A rotor, row by row in Fourier space

(a) A particle on a ring has H = (p − 1/3)² + V on 2π-periodic functions, with p = −i d/dθ and V = −cos θ − (1/2) cos 2θ. Enclose its lowest energy E₀.
(b) As in (a), with V = −2 cos θ − (1/2) cos 2θ.
(c) As in (a), with V = −4 cos θ − (1/2) cos 2θ.

Bounds are rounded outwards (lower ones down, upper ones up). Gaps and percentages come from the rounded numbers as printed.

(a) On e^(inθ), H has the diagonal dₙ = (n − 1/3)², with −1/2 at distance 1 and −1/4 at distance 2. For weights wₙ > 0, 2|ab| ≤ ta² + b²/t with t = wₘ/wₙ on each link shows that H ≥ E if (dₙ − E)wₙ ≥ Σ|Hₙₘ|wₘ, summed over m ≠ n, in every row. Start from w = 1 and raise the weights to the least integers that work.

For E = −2/3 the weights are 2, 4, 3 at n = −1, …, 1:
  n = −1: (22/9)·2 = 44/9 ≥ (1/2)(1 + 4) + (1/4)(1 + 3) = 7/2
  n = 0: (7/9)·4 = 28/9 ≥ (1/2)(2 + 3) + (1/4)(1 + 1) = 3
  n = 1: (10/9)·3 = 10/3 ≥ (1/2)(4 + 1) + (1/4)(2 + 1) = 13/4
Further out w = 1, the left side is at least 31/9 and the right at most 13/4. So E₀ ≥ −2/3 > −0.6667.

For E = −1/2 the weights are 3, 13, 39, 29, 8, 2 at n = −2, …, 3:
  n = −2: (107/18)·3 = 107/6 ≥ (1/2)(1 + 13) + (1/4)(1 + 39) = 17
  n = −1: (41/18)·13 = 533/18 ≥ (1/2)(3 + 39) + (1/4)(1 + 29) = 57/2
  n = 0: (11/18)·39 = 143/6 ≥ (1/2)(13 + 29) + (1/4)(3 + 8) = 95/4
  n = 1: (17/18)·29 = 493/18 ≥ (1/2)(39 + 8) + (1/4)(13 + 2) = 109/4
  n = 2: (59/18)·8 = 236/9 ≥ (1/2)(29 + 2) + (1/4)(39 + 1) = 51/2
  n = 3: (137/18)·2 = 137/9 ≥ (1/2)(8 + 1) + (1/4)(29 + 1) = 12
Further out w = 1, the left side is at least 209/18 and the right at most 11/2. So E₀ ≥ −1/2 = −0.5.

The amplitudes 1, 4, 12, 9, 2 from n = −2 give E₀ ≤ [49/9 + 256/9 + 16 + 36 + 100/9 − (4 + 48 + 108 + 18) − (1/2)(12 + 36 + 24)]/(1 + 16 + 144 + 81 + 4) = −39/82 < −0.4756.

So −0.5000 ≤ E₀ ≤ −0.4756, a gap of 2.4% of the zero-point energy (1.02). Numerically (uncertified) E₀ ≈ −0.48483. On the same scale the lower bounds −0.6667 and −0.5000 miss it by 18% and 1.5%, and the upper by 0.90%.

(b) On e^(inθ), H has the diagonal dₙ = (n − 1/3)², with −1 at distance 1 and −1/4 at distance 2.

For E = −3/2 the weights are 3, 6, 5, 2 at n = −1, …, 2:
  n = −1: (59/18)·3 = 59/6 ≥ (1 + 6) + (1/4)(1 + 5) = 17/2
  n = 0: (29/18)·6 = 29/3 ≥ (3 + 5) + (1/4)(1 + 2) = 35/4
  n = 1: (35/18)·5 = 175/18 ≥ (6 + 2) + (1/4)(3 + 1) = 9
  n = 2: (77/18)·2 = 77/9 ≥ (5 + 1) + (1/4)(6 + 1) = 31/4
Further out w = 1, the left side is at least 125/18 and the right at most 23/4. So E₀ ≥ −3/2 = −1.5.

For E = −13/10 the weights are 3, 11, 24, 20, 7, 2 at n = −2, …, 3:
  n = −2: (607/90)·3 = 607/30 ≥ (1 + 11) + (1/4)(1 + 24) = 73/4
  n = −1: (277/90)·11 = 3047/90 ≥ (3 + 24) + (1/4)(1 + 20) = 129/4
  n = 0: (127/90)·24 = 508/15 ≥ (11 + 20) + (1/4)(3 + 7) = 67/2
  n = 1: (157/90)·20 = 314/9 ≥ (24 + 7) + (1/4)(11 + 2) = 137/4
  n = 2: (367/90)·7 = 2569/90 ≥ (20 + 2) + (1/4)(24 + 1) = 113/4
  n = 3: (757/90)·2 = 757/45 ≥ (7 + 1) + (1/4)(20 + 1) = 53/4
Further out w = 1, the left side is at least 1117/90 and the right at most 7. So E₀ ≥ −13/10 = −1.3.

The amplitudes 1, 5, 11, 9, 3, 1 from n = −2 give E₀ ≤ [49/9 + 400/9 + 121/9 + 36 + 25 + 64/9 − 2(5 + 55 + 99 + 27 + 3) − (1/2)(11 + 45 + 33 + 9)]/(1 + 25 + 121 + 81 + 9 + 1) = −190/153 < −1.241.

So −1.300 ≤ E₀ ≤ −1.241, a gap of 4.7% of the zero-point energy (1.25). Numerically (uncertified) E₀ ≈ −1.2508. On the same scale the lower bounds −1.500 and −1.300 miss it by 20% and 3.9%, and the upper by 0.78%.

(c) On e^(inθ), H has the diagonal dₙ = (n − 1/3)², with −2 at distance 1 and −1/4 at distance 2.

For E = −13/4 the weights are 2, 4, 7, 6, 3 at n = −2, …, 2:
  n = −2: (313/36)·2 = 313/18 ≥ 2(1 + 4) + (1/4)(1 + 7) = 12
  n = −1: (181/36)·4 = 181/9 ≥ 2(2 + 7) + (1/4)(1 + 6) = 79/4
  n = 0: (121/36)·7 = 847/36 ≥ 2(4 + 6) + (1/4)(2 + 3) = 85/4
  n = 1: (133/36)·6 = 133/6 ≥ 2(7 + 3) + (1/4)(4 + 1) = 85/4
  n = 2: (217/36)·3 = 217/12 ≥ 2(6 + 1) + (1/4)(7 + 1) = 16
Further out w = 1, the left side is at least 373/36 and the right at most 39/4. So E₀ ≥ −13/4 = −3.25.

For E = −47/16 the weights are 2, 5, 14, 25, 22, 10, 3 at n = −3, …, 3:
  n = −3: (2023/144)·2 = 2023/72 ≥ 2(1 + 5) + (1/4)(1 + 14) = 63/4
  n = −2: (1207/144)·5 = 6035/144 ≥ 2(2 + 14) + (1/4)(1 + 25) = 77/2
  n = −1: (679/144)·14 = 4753/72 ≥ 2(5 + 25) + (1/4)(2 + 22) = 66
  n = 0: (439/144)·25 = 10975/144 ≥ 2(14 + 22) + (1/4)(5 + 10) = 303/4
  n = 1: (487/144)·22 = 5357/72 ≥ 2(25 + 10) + (1/4)(14 + 3) = 297/4
  n = 2: (823/144)·10 = 4115/72 ≥ 2(22 + 3) + (1/4)(25 + 1) = 113/2
  n = 3: (1447/144)·3 = 1447/48 ≥ 2(10 + 1) + (1/4)(22 + 1) = 111/4
Further out w = 1, the left side is at least 2359/144 and the right at most 43/4. So E₀ ≥ −47/16 > −2.938.

The amplitudes 2, 6, 11, 10, 4, 1 from n = −2 give E₀ ≤ [196/9 + 64 + 121/9 + 400/9 + 400/9 + 64/9 − 4(12 + 66 + 110 + 40 + 4) − (1/2)(22 + 60 + 44 + 10)]/(4 + 36 + 121 + 100 + 16 + 1) = −7207/2502 < −2.880.

So −2.938 ≤ E₀ ≤ −2.880, a gap of 3.6% of the zero-point energy (1.60). Numerically (uncertified) E₀ ≈ −2.8958. On the same scale the lower bounds −3.250 and −2.938 miss it by 22% and 2.6%, and the upper by 0.99%.